Free energy of the general five-state clock model on the square lattice

The infinite square lattice has a site at each integer (x,y). Bonds join sites that differ by (1,0) or (0,1). Each site has an arrow at 0 to 4 times 72°. δᵢⱼ is 1 for parallel arrows, aᵢⱼ is 1 for arrows 72° apart, and both are otherwise 0. The Boltzmann weight has a factor (4/3)^δᵢⱼ · 2^aᵢⱼ for each bond. Bound κ = lim Z^(1/N), where Z sums these weights on a rectangle of N sites with free boundaries. The free energy per site is −kT ln κ.

Bounds are rounded outwards (lower ones down, upper ones up). Gaps and percentages come from the printed numbers.

Let λₙ and μₙ be the growth factors of Z per row on an open strip and on a cylinder, with rows of n sites. Building Z column by column instead uses a matrix S that is symmetric, because the weights are mirror symmetric. Rayleigh's principle for S, with half of a strip as trial vector, gives κ^(n−m) ≥ λₙ/λₘ for odd m < n, and tr Sⁿ gives κⁿ ≤ μₙ for even n (Calkin–Wilf).

Each growth factor is the top eigenvalue of a transfer matrix T. Rows equivalent under spatial symmetry, exchanging 1 with 4 and 2 with 3 or exchanging 0 with 1 and 2 with 4 form one class. Entry (i, j) sums the weights of all rows of class j that can follow one of class i.

Strip of 1, on 0 alone: λ₁ = 22/3.
Strip of 2, on 00, 01, 02: 27T = [424 1116 576; 372 1212 567; 384 1134 597] maps (58, 59, 58) to (123844, 125970, 123804), so 123804/58 ≤ 27λ₂ ≤ 123844/58. Numerically, λ₂ ≈ 79.073.
Cylinder of 2, joined both ways round, on 00, 01, 02: 81T = [1696 6696 1728; 1488 7272 1701; 1536 6804 1791] maps (29, 30, 29) to (300176, 310641, 300603), so 300176/29 ≤ 81μ₂ ≤ 300603/29. Numerically, μ₂ ≈ 127.85.
Cylinder of 3, on 000, 001, 002, 012, 013: 729T = [35200 370656 99792 256608 128304; 27456 383328 89100 277992 135432; 29568 356400 97020 263736 138996; 25344 370656 87912 287496 138996; 25344 361152 92664 277992 140184] maps (2, 2, 2, 2, 2) to (1781120, 1826616, 1771440, 1820808, 1794672), so 1771440/2 ≤ 729μ₃ ≤ 1826616/2. Numerically, μ₃ ≈ 1243.6.

Each eigenvalue lies between a Rayleigh quotient and the largest ratio (Tv)ᵢ/vᵢ of a positive vector (Collatz–Wielandt), and what follows uses those enclosures unrounded, or the exact values. The table takes the best m, and gives the least gap so far in ln κ over the estimated entropy, Δ ≈ 1.51 per site. The time at n = 5 includes finding μ₅.
n | m | κ ≥ | κ ≤ | gap/Δ | time
2 | 1 | 10.7826 | 11.3072 | 3.1% | <0.01 s
3 | 1 | 10.7831 | – | 3.1% | <0.01 s
4 | 3 | 10.7835 | 10.7930 | 0.058% | 0.02 s
5 | 3 | 10.7835 | – | 0.058% | 0.1 s
6 | 5 | 10.78358 | 10.78386 | 0.0017% | 0.6 s
7 | 5 | 10.78358 | – | 0.0017% | 0.6 s
8 | 7 | 10.783583 | 10.783595 | 7.4×10⁻⁵% | 24 s

Parity matters here: μ₃^(1/3) = 10.754 is below κ.

Altogether 2.37802488 ≤ ln κ ≤ 2.37802600. Averaging each interaction independently, like Pauling, gives κ ≈ 5 × (22/15)² = 10.756, whose logarithm lies 0.17% of Δ below the lower bound.